Local-energy lower bounds in the triplet M = 0⁻ sector of charges −1, −1, +2 with masses 1, 1, 3 in a plane

Particles 1, 2 and 3 have charges −1, −1, +2 and masses 1, 1, 3, and move in a continuous plane, with 1/r potentials. The first two are identical, with spin ½. With ħ = 1,
H = p₁²/2 + p₂²/2 + p₃²/6 − 2/r₁ − 2/r₂ + 1/r₁₂,
where r₁ and r₂ are measured from particle 3 and p₃ = −p₁ − p₂.
The triplet M = 0⁻ sector has angular momentum 0, odd parity under reflection and antisymmetry in the positions of 1 and 2. It has no s orbitals, so its continuum starts at E∞ = −2/3, the 2p energy of the pair (1, 3), whose reduced mass is 0.75. Bound the bottom E₁ of its spectrum from below without knowing any higher level, with gaps relative to the binding energy B = E∞ − E₁.

Bounds and the final range are rounded outwards (lower ends down, upper ends up). Gaps come from the printed numbers.

Barta's inequality. Every function of the sector is A times a function of r₁, r₂, r₁₂, with A = x₁y₂ − y₁x₂. Take φ = N exp(−S) with N = A, which needn't be normalizable. Writing ψ = φf gives ⟨H⟩ = ∫ |φ|² Σᵢ|∇ᵢf|²/(2mᵢ) + ⟨Hφ/φ⟩, so E₁ is at least the infimum of the local energy Hφ/φ = V + Σᵢ(ΔᵢS − |∇ᵢS|² + 2∇ᵢS·∇ᵢN/N)/(2mᵢ), as the kinetic energy annihilates N. The poles of the potential V cancel if S's slope in each distance is exactly that pair's reduced mass times its attraction, divided by ½ (in a plane) plus the order of N's zero where that pair meets, here 0.75 × 2/1.5 and −0.5 × 1/1.5. That gives S₀ = r₁ + r₂ − (1/3)r₁₂ and, with θᵢ the angle at particle i,
Hφ/φ = −13/9 + (1/3) cos θ₁ + (1/3) cos θ₂ − (1/3) cos θ₃.
This is least on a straight line, since a stationary triangle would need all three cosines' coefficients to share a strict sign. With particle 1, 2 or 3 in the middle it is −16/9, −16/9 or −4/9, so E₁ ≥ −16/9. Dropping the repulsion and p₃² gives −16/9, which is the same. From above, 154 Hylleraas terms give E₁ ≤ −0.950736, which sets the scale B ≈ 0.2841.

Cubic corrections. Take S = S₀ + P/(ℓ² + r₁² + r₂²) with ℓ = 3, where the cubic P leaves those slopes unchanged wherever two particles meet. Hφ/φ is concave in P, so the best P solves a convex problem. Its terms were dropped one at a time, always the one least missed on a sample of triangles. The table admits them in the reverse order, and gives the best bound so far:
term added | E₁ ≥ | gap/B
r₁₂² | −16/9 | 2.9
(r₁ + r₂)(r₁r₂ − r₁₂²) | −1.518 | 2.0
(r₁³ + r₂³) | −1.286 | 1.2
[r₁r₂(r₁ + r₂ − r₁₂) + r₁₂(r₁² + r₂²)/2] | −1.281 | 1.2
r₁₂³ | −1.158 | 0.73
(r₁² + r₂²) | −1.121 | 0.60
With all the terms, ℓ = 1 gives −1.184, ℓ = 7 gives −1.177 and ℓ = 20 gives −1.413.

Certificates. Clearing denominators turns Hφ/φ − E into a polynomial of degree 11, and its Bernstein coefficients are checked to be nonnegative on boxes of size and shape that cover all triangles, however large. With P's coefficients rounded, which can cost a little,
P = 0.98r₁₂² − 0.16(r₁ + r₂)(r₁r₂ − r₁₂²) proves E₁ ≥ −1.523;
P = 0.84r₁₂² − 0.24(r₁³ + r₂³) − 0.08(r₁ + r₂)(r₁r₂ − r₁₂²) proves E₁ ≥ −1.289;
P = 0.68(r₁² + r₂²) + 0.6r₁₂² − 0.47(r₁³ + r₂³) − 0.16r₁₂³ − 0.28(r₁ + r₂)(r₁r₂ − r₁₂²) + 0.31[r₁r₂(r₁ + r₂ − r₁₂) + r₁₂(r₁² + r₂²)/2] proves E₁ ≥ −1.127. On a few triangles, the local energy of S₀ compares as follows with that for the last P, whose three parts use the unrounded slopes:
r₁, r₂, r₁₂ | Hφ/φ for S₀ | S's three slopes | V | terms linear in S | quadratic term | Hφ/φ
1, 2, 1 | −1.78 | 1.00, 0.828, −0.151 | −2.00 | 2.36 | −1.45 | −1.09
1, 2, 2 | −1.15 | 1.01, 0.842, −0.0480 | −2.50 | 2.67 | −1.17 | −1.00
1, 5, 6 | −0.44 | 1.07, 0.520, 0.0255 | −2.23 | 2.34 | −0.80 | −0.69
2, 3, 4 | −0.84 | 0.914, 0.696, 0.0519 | −1.42 | 1.23 | −0.89 | −1.08
2, 10, 10 | −1.12 | 1.06, 0.446, 0.0306 | −1.100 | 1.148 | −0.913 | −0.865
4, 5, 1 | −1.78 | 0.864, 0.686, −0.215 | 0.10 | 0.08 | −1.09 | −0.91

What holds the cubic bound down at ℓ = 3. The dual optimum (uncertified) is a distribution over the triangles where Hφ/φ is least, here with r₁ ≤ r₂. Each row merges nearby triangles and shows the heaviest:
weight | r₁, r₂, r₁₂
61% | 2.24, 2.27, 3.57
12% | 1.14, 1.22, 0.08 (flat)
12% | infinitely large, as 1.00 : 1.00 : ≈ 0 (flat)
9% | ≈ 0, 2.18, 2.18 (flat)
6% | infinitely large, as ≈ 0 : 1.00 : 1.00 (flat)
< 1% | all others

Higher degrees. Take S = S₀ + P/(ℓ² + r₁² + r₂²)ⁿ, with P of degree 2n + 1 and ℓ from a coarse scan:
n | coefficients | ℓ | E₁ ≥ | gap/B | seconds
1 | 6 | 3 | −1.121 | 0.60 | 0.3
2 | 23 | 3 | −0.9751 | 0.086 | 1
3 | 55 | 2 | −0.95521 | 0.016 | 10
4 | 106 | 3 | −0.951472 | 0.0026 | 30
So −0.951472 ≤ E₁ ≤ −0.950736. The binding energy lies between 0.284069 and 0.284806.